Lower bounds from smaller clusters, for α p K⁻ K⁻ π⁻

Five point charges move in continuous three-dimensional space, with H = Σ pᵢ²/2mᵢ + Σᵢ<ⱼ qᵢqⱼ/rᵢⱼ and ħ = 1. Particles 1 to 5 are α, p, K⁻, K⁻, π⁻, with charges +2, +1, −1, −1, −1 and masses 35.28, 8.88, 4.672, 4.672, 1.321 in muon masses, so that energies are in muonic hartree. Only Coulomb forces act, and nothing decays. E is the bottom of the spectrum, at zero total momentum, with identical particles symmetric in space. Labels such as 13 name groups of particles. Bound E by splitting H.

Bounds are rounded outwards (lower ones down, upper ones up), with each ν in the sums over pairs rounded down. Gaps, and percentages of them, come from the printed numbers.

If H is split into pieces, E is at least the sum of their ground energies. An attraction −g/r with kinetic energy νk²/2, where the momentum k is conjugate to the separation, has the ground energy −g²/(2ν). An isolated pair has ν = 1/mᵢ + 1/mⱼ:
attracting pairs | g | ν | energy alone
13, 14 | 2 | 1/35.28 + 1/4.672 | −8.251
15 | 2 | 1/35.28 + 1/1.321 | −2.547
23, 24 | 1 | 1/8.88 + 1/4.672 | −1.531
25 | 1 | 1/8.88 + 1/1.321 | −0.5750

Drop the repulsions (12, 34, 35, 45) and divide each particle's kinetic energy equally among its attractions. Rounded down, the pairs get ν₁₃ = ν₁₄ = 0.1164; ν₁₅ = 0.3879; ν₂₃ = ν₂₄ = 0.1445; ν₂₅ = 0.4160, so E ≥ −½[2 × 4/0.1164 + 4/0.3879 + 2 × 1/0.1445 + 1/0.4160] ≥ −47.643. Better, particle 1 gives 0.5 to 13 and 0.5 to 14; 2 gives 0.5 to 23 and 0.5 to 24; 3 gives 0.82 to 13 and 0.18 to 23; 4 gives 0.82 to 14 and 0.18 to 24; 5 gives 0.67 to 15 and 0.33 to 25. Then ν₁₃ = ν₁₄ = 0.1896; ν₁₅ = 0.5071; ν₂₃ = ν₂₄ = 0.09483; ν₂₅ = 0.2498, and E ≥ −½[2 × 4/0.1896 + 4/0.5071 + 2 × 1/0.09483 + 1/0.2498] ≥ −37.588.

At zero total momentum p₁ can be eliminated, and any combination Σcₙpₙ with cⱼ − cᵢ = 1 (and c₁ = 0) is conjugate to the separation of i and j. A semidefinite program picks
k₁₃ = 0.238p₂ + p₃ + 0.087p₄ + 0.12p₅, ν₁₃ = 0.215
k₁₄ = 0.238p₂ + 0.087p₃ + p₄ + 0.12p₅, ν₁₄ = 0.215
k₁₅ = 0.053p₂ + 0.018p₃ + 0.018p₄ + p₅, ν₁₅ = 0.558
k₂₃ = −0.603p₂ + 0.397p₃ − 0.079p₄ − 0.122p₅, ν₂₃ = 0.1496
k₂₄ = −0.603p₂ − 0.079p₃ + 0.397p₄ − 0.122p₅, ν₂₄ = 0.1496
k₂₅ = −0.142p₂ − 0.016p₃ − 0.016p₄ + 0.858p₅, ν₂₅ = 0.293
To three decimals, Σνk² is 0.141p₂² + 0.241p₃² + 0.241p₄² + 0.784p₅² + 0.056p₂·p₃ + 0.056p₂·p₄ + 0.056p₂·p₅ + 0.057p₃·p₄ + 0.057p₃·p₅ + 0.057p₄·p₅, and twice the kinetic energy is 0.141p₂² + 0.242p₃² + 0.242p₄² + 0.785p₅² + 0.057p₂·p₃ + 0.057p₂·p₄ + 0.057p₂·p₅ + 0.057p₃·p₄ + 0.057p₃·p₅ + 0.057p₄·p₅. Unrounded, the latter minus the former is positive semidefinite. So E ≥ −½[2 × 4/0.215 + 4/0.558 + 2 × 1/0.1496 + 1/0.293] ≥ −30.580.

A triple can also keep part of a repulsion. Each takes a positive part of the kinetic form, which fixes its three ν (rounded here, with their shares of the isolated values; the rest of each is spent in triples that lack that pair). Its energy is at least inf (hφ)/φ for its Hamiltonian h and any φ > 0 (Barta). Here log φ is a polynomial of 255 terms in compactified distances, and Bernstein expansions verify the infimum. With optimized shares:
134: potential −0.94/r₁₃ − 0.94/r₁₄ + 1/r₃₄, with ν₁₃ = 0.09818 (41%), ν₁₄ = 0.09818 (41%), ν₃₄ = 0.12668 (30%). Its pair 13 alone would have −4.500, and the triple is above −4.5810.
135 (and likewise 145): potential −0.44/r₁₃ − 0.91/r₁₅ + 0.8/r₃₅, with ν₁₃ = 0.05758 (24%), ν₁₅ = 0.24063 (31%), ν₃₅ = 0.21082 (22%). Its pair 15 alone would have −1.721, and the triple is above −1.7326.
235 (and likewise 245): potential −0.12/r₂₃ − 0.325/r₂₅ + 0.2/r₃₅, with ν₂₃ = 0.03220 (9.9%), ν₂₅ = 0.15870 (18%), ν₃₅ = 0.05543 (5.7%). Its pair 25 alone would have −0.3328, and the triple is above −0.3378.
123 (and likewise 124): potential −0.62/r₁₃ − 0.88/r₂₃ + 0.93/r₁₂, with ν₁₃ = 0.08602 (35%), ν₂₃ = 0.17329 (53%), ν₁₂ = 0.01815 (13%). Its pair 13 alone would have −2.234, and the triple is above −2.2554.
125: potential −0.18/r₁₅ − 0.35/r₂₅ + 0.14/r₁₂, with ν₁₅ = 0.1699 (22%), ν₂₅ = 0.2100 (24%), ν₁₂ = 0.0021 (1.5%). Its pair 25 alone would have −0.2917, and the triple is above −0.3456.
No attraction goes to 234. So E ≥ −4.5810 − 2 × 1.7326 − 2 × 0.3378 − 2 × 2.2554 − 0.3456 ≥ −13.579.

From above, the separately calculated fragments 134 + 25 give E ≤ −12.503, which 300 correlated Gaussians don't improve. Relative to that energy:
pieces | E ≥ | gap | seconds
pairs, equal shares | −47.643 | 281% | –
pairs, tuned shares | −37.588 | 201% | –
pairs, mixed momenta | −30.580 | 145% | 0.07
triples | −13.579 | 8.6% | 240
Thus −13.579 ≤ E ≤ −12.503, from the row for triples. Triples close 94% of the gap that pairs leave.

The rest is uncertified. The triples' own trial energies add up to −13.454, so up to about 12% of their gap comes from bounding them, and the rest from the splitting. With the repulsions dropped, the best triples would give about −29.6. The last column is the loss, relative to |E|, of the best splitting without that triple and its copies.
triple | loss without it
134 | 30%
135 (×2) | 18%
235 (×2) | 2.7%
123 (×2) | 50%
125 | 0.94%